A two-dimensional donor in a disc with a magnetic field: Temple and Lehmann bounds

In effective atomic units, H = ½(−i∇ + A)² − 1/r acts in the 2D continuum region r < 3, with ψ = 0 at r = 3. The vector potential A_φ = 0.25r describes a uniform field B = 0.5. States go as e^(imφ). Enclose E, the lowest level with m = −2. Levels are counted within that sector.

Bounds, including intermediate ones, are rounded outwards (lower ones down, upper ones up). Gaps and percentages come from the printed numbers.

If E < ρ ≤ E₂, the second level, then (H − E)(H − ρ) ≥ 0. That gives Temple's E ≥ ⟨H⟩ − variance/(ρ − ⟨H⟩) whenever ⟨H⟩ < ρ. Here ½(m/r + A_φ)² = 2/r² − 0.5 + 0.03125r². The terms −0.5 + 0.03125r² are at least −0.5. Removing the wall at r = 3 lowers every level, to the Coulomb level n = 2 + 3/2 = 7/2, so E₂ ≥ −1²/(2·3.5²) − 0.5 ≥ −0.5409. A share 0.14 of the kinetic energy holds −1/r above its level n = 5/2, −0.08/0.14. The other 0.86 sees the empty cavity, whose second level exceeds 3.936, so E₂ ≥ 0.86·3.936 − 0.08/0.14 − 0.5 ≥ 2.313. The tangent 1/r ≤ (15/32)/r² + 8/15 turns the empty cavity's Bessel order 2 into 7/4. That function's second positive zero exceeds 8.073, so E₂ ≥ 8.073²/18 − 8/15 − 0.5 ≥ 2.587. Rounding down, take ρ = 2.5.

Put r = 3x and write the radial function as r² f(x). On 0 < x < 1,
  Hf = [−16x f″ − 80f′ − (96 + 144x − 81x³)f]/(288x).
The measure is x⁵ dx, and f needs f(1) = 0. The first three basis functions are
  f₁ = 1 − x,  Hf₁ = −(1/18)/x − 1/6 + ½x + (9/32)x² − (9/32)x³
  f₂ = x − x²,  Hf₂ = −(5/18)/x + 1/3 − (1/6)x + ½x² + (9/32)x³ − (9/32)x⁴
  f₃ = x² − x³,  Hf₃ = −2/3 + (5/6)x − (1/6)x² + ½x³ + (9/32)x⁴ − (9/32)x⁵
i, j | ⟨fᵢ, fⱼ⟩ | ⟨fᵢ, Hfⱼ⟩ | ⟨Hfᵢ, Hfⱼ⟩
1, 1 | 1/168 | 941/241920 | 221513/25546752
1, 2 | 1/252 | 1069/332640 | 8801417/830269440
2, 2 | 1/360 | 1333/443520 | 7490447/553512960
1, 3 | 1/360 | 3559/1330560 | 3923641/332107776
2, 3 | 1/495 | 7757/2882880 | 581179/37739520
3, 3 | 1/660 | 1621/640640 | ≈0.0179154042

Alone, f₁ has ⟨H⟩ = 941/1440 ≈ 0.653 and variance 1.030. Subtracting 1.030/1.847 ≈ 0.558 gives E ≥ 0.095.
The 2×2 secular equation ε² − 4.05057ε + 1.73084 ≈ 0 has roots 0.48550 and 3.5651 (rounded up), so E ≤ 0.48550. Lehmann's vector, which maximizes the Temple bound, is near
  f = 11f₁ − 8f₂ = 11 − 19x + 8x²,
  Hf = (29/18)/x − 9/2 + (41/6)x − (29/32)x² − (171/32)x³ + (9/4)x⁴,
with ⟨H⟩ = 86397/177056 ≈ 0.48796 and variance 0.010094. Subtracting 0.010094/2.0120 ≈ 0.00502 gives E ≥ 0.48294.
The 3×3 secular equation ε³ − 11.8647ε² + 29.7176ε − 11.7437 ≈ 0 has roots 0.48540, 2.8300 and 8.5494 (rounded up), so E ≤ 0.48540. Lehmann's vector is near
  f = 12f₁ − 10f₂ + f₃ = 12 − 22x + 11x² − x³,
  Hf = (19/9)/x − 6 + (17/2)x − (43/24)x² − (91/16)x³ + (99/32)x⁴ − (9/32)x⁵,
with ⟨H⟩ ≈ 0.48639 and variance 0.006707. Subtracting 0.006707/2.014 ≈ 0.00333 gives E ≥ 0.48306.

More polynomials close the gap, which is given relative to Δ = E₂ − E ≈ 2.32:
functions | Ritz upper | Temple with Ritz's vector | Lehmann lower | gap/Δ | seconds
1 | 0.66 | 0.09 | 0.09 | 0.25 | 0.002
2 | 0.4855 | 0.4778 | 0.4830 | 0.0011 | 0.002
3 | 0.4854 | 0.4806 | 0.4830 | 0.0010 | 0.005
4 | 0.484922 | 0.484777 | 0.484875 | 2.0e-5 | 0.004
6 | 0.48491665 | 0.48491621 | 0.48491647 | 7.8e-8 | 0.009

The lower bound that each floor gives, with three functions (the last is min Hψ/ψ for a polynomial with one node):
floor | ρ | Lehmann
free atom | −0.5409 | no bound
shared kinetic energy | 2.313 | 0.48276
inverse-square tangent | 2.587 | 0.48322
local energy | 2.8 | 0.48369
At ρ = 2.5, raising the lower bound from 0.4830 to 0.48491647 closes 80% of the 3-function gap.

Local-energy bounds on the same level with ∂ψ/∂r = −σψ at r = 3:
σ | lower | upper
0 | −0.2404 | −0.2403
0.3 | −0.1121 | −0.1120
3 | 0.2856 | 0.2857
∞ (ψ = 0) | 0.4849 | 0.4850
The level crosses zero between σ = 0.3 and 3.